Pairing of 12 active spin-½ fermions in an evenly spaced ladder of 6-fold levels: quasi-spin bounds

The model keeps five levels at ε = 0, 1, 2, 3, 4 (in model units), with room for Ω = 3, 3, 3, 3, 3 time-reversed pairs. All 12 spin-½ fermions are paired (seniority 0). With p_j pairs in level j, and S₊ = Σ S_j₊ creating a pair in any state,
H = 2 p₂ + 4 p₃ + 6 p₄ + 8 p₅ − G S₊S₋, G = 0.15.
Bound the lowest energy E in this sector.

Bounds are rounded outwards (lower ones down, upper ones up), and the terms that go into them to the safe side. Gaps come from the printed numbers, unless stated otherwise.

The levels are quasi-spins 3/2, 3/2, 3/2, 3/2, 3/2, with S_j₊S_j₋ = p_j(Ω_j − p_j + 1). The Fermi sea p = (3, 3, 0, 0, 0) gives E ≤ 6 − 0.15·(3·1 + 3·1) = 5.1. The total quasi-spin is ≤ 15/2, so its Casimir gives S₊S₋ ≤ 6·10 = 60 and E ≥ 6 − 0.15·60 = −3. The state φ that attains 60 fills each level to 2/5, and has energy (2/5)·60 − 9 ≤ 15.000.

Schur complement. The state φ draws 6 of 15 places without replacement, so its energy variance is (6·9/14)·[360/15 − (60/15)²] ≤ 30.8572. Orthogonal to φ the quasi-spin is ≤ 13/2, so S₊S₋ ≤ 5·9 and H ≥ 6 − 0.15·45 = −0.75. The lower root of (15 − E)(−0.75 − E) = 30.8572 gives E ≥ −2.513.

Pair vibrations (RPA). Close the lowest two levels, with six pairs and energy 6. Let b = S_j₋/√Ω_j above and S_j₊/√Ω_j below. Then b†b is at most the number of excitations and [b, b†] ≤ 1, so Bogoliubov's sum of squares for true bosons, if stable, still bounds H from below. Give the bosons the coupling 0.115, and bound the other 0.035 of G by the Casimir. The modes solve
3/z + 3/(z − 2) + 3/(4 − z) + 3/(6 − z) + 3/(8 − z) = 1/0.115.
At z = 2.8675 the left side is at most 1.046208 + 3.458214 + 2.649007 + 0.957702 + 0.584511 < 1/0.115, so this chemical potential is stable, and the roots below that are ≤ 0.3424 and 2.8675. Their shifts from the closed levels give the zero-point energy, so E ≥ 6 − (0.3424 − 0) − (2.8675 − 2) − 0.035·60 ≥ 2.690.

Two-level pieces. Write H as a sum of four pieces, each with one step of the spectrum and a share of G, so that E is at least the sum of their minima. With q pairs above level k, a piece is tridiagonal in q, for two quasi-spins that Perron–Frobenius makes maximal.
k | piece | quasi-spins | q | lowest ≥
1 | 2 q − 0.0015 S₊S₋ | 3/2, 6 | 3 to 6 | 5.9503
2 | 2 q − 0.0975 S₊S₋ | 3, 9/2 | 0 to 6 | −1.3281
3 | 2 q − 0.0495 S₊S₋ | 9/2, 3 | 0 to 6 | −1.3967
4 | 2 q − 0.0015 S₊S₋ | 6, 3/2 | 0 to 3 | −0.0632
Piece 1 has diagonal (5.9505, 7.94, 9.9355, 11.937) and off-diagonal −0.0015·(√108, √160, √126). Shifted by −5.9503, its pivots are 0.000200, 0.775, 3.98, 6.0 > 0.
Piece 2 has diagonal (−0.585, 0.1475, 1.27, 2.7825, 4.685, 6.9775, 9.66) and off-diagonal −0.0975·(√54, √160, √252, √288, √250, 12). Shifted by 1.3281, its pivots are 0.743, 0.785, 0.660, 0.481, 0.321, 0.911, 9.5 > 0.
Piece 4 has diagonal (−0.063, 1.9355, 3.94, 5.9505) and off-diagonal −0.0015·(√126, √160, √108). Shifted by 0.0632, its pivots are 0.000200, 0.581, 4.00, 6.0 > 0.
Summing all four, E ≥ 3.162.

Barta. No off-diagonal element of H is positive, so E is at least the least local energy Hψ/ψ of any ψ > 0. With the amplitude Π x_j^p_j on each placement of the 6 pairs, Hψ/ψ = Σ 2ε_j p_j − G[6 + (Σ p_j/x_j)(Σ (Ω_j − p_j) x_j)]. For x = 1, 0.831, 0.251, 0.175, 0.13, the five lowest of the 135 fillings p and the highest are
(0, 0, 0, 3, 3): 42 − 0.15·(6 + 40.2198·6.246) ≥ 3.418
(0, 0, 3, 3, 0): 30 − 0.15·(6 + 29.0951·5.883) ≥ 3.425
(3, 3, 0, 0, 0): 6 − 0.15·(6 + 6.6102·1.668) ≥ 3.446
(3, 0, 3, 0, 0): 12 − 0.15·(6 + 14.9522·3.408) ≥ 3.456
(0, 0, 3, 2, 1): 32 − 0.15·(6 + 31.0731·5.928) ≥ 3.469
(0, 3, 0, 0, 3): 30 − 0.15·(6 + 26.6871·4.278) ≥ 11.974
So E ≥ 3.418.

The projected BCS state (S₁₊ + 0.51 S₂₊ + 0.091 S₃₊ + 0.047 S₄₊ + 0.031 S₅₊)⁶|0⟩/6! has a squared norm of about 0.0271, the t⁶ coefficient of (1 + t)³ (1 + 0.2601 t)³ (1 + 0.008281 t)³ (1 + 0.002209 t)³ (1 + 0.000961 t)³. It has ⟨p⟩ ≈ 2.92, 2.70, 0.270, 0.0743, 0.0325 and, from unrounded values, Σ 2ε_j⟨p_j⟩ ≤ 7.19259 and ⟨S₊S₋⟩ ≥ 17.95179, so E ≤ 7.19259 − 0.15·17.95179 ≤ 4.4999. Barta's least and greatest local energies Hψ/ψ for a converged ψ > 0 (135 components, 20 ms) give 4.4696 ≤ E ≤ 4.4697, with ⟨p⟩ ≈ 2.92, 2.69, 0.285, 0.0767, 0.0345. That upper bound is a gain of 0.6303 on the sea, of which this projected state misses 4.8%.

The column G = 0.15 gives the gap from each lower bound above to 4.4697, as a share of that gain. The other two use their own gains, and retuned, unrounded bounds.
method | G = 0.0375 | G = 0.15 | G = 0.6 | time
Casimir | 9440% | 1185% | 82% | <1 ms
Schur | 14418% | 1108% | 47% | <1 ms
bosons | 3.4% | 282% | 50% | 0.1 s
two-level pieces | 140% | 207% | 9.8% | 0.1 s
Barta | 381% | 167% | 7.2% | 50 ms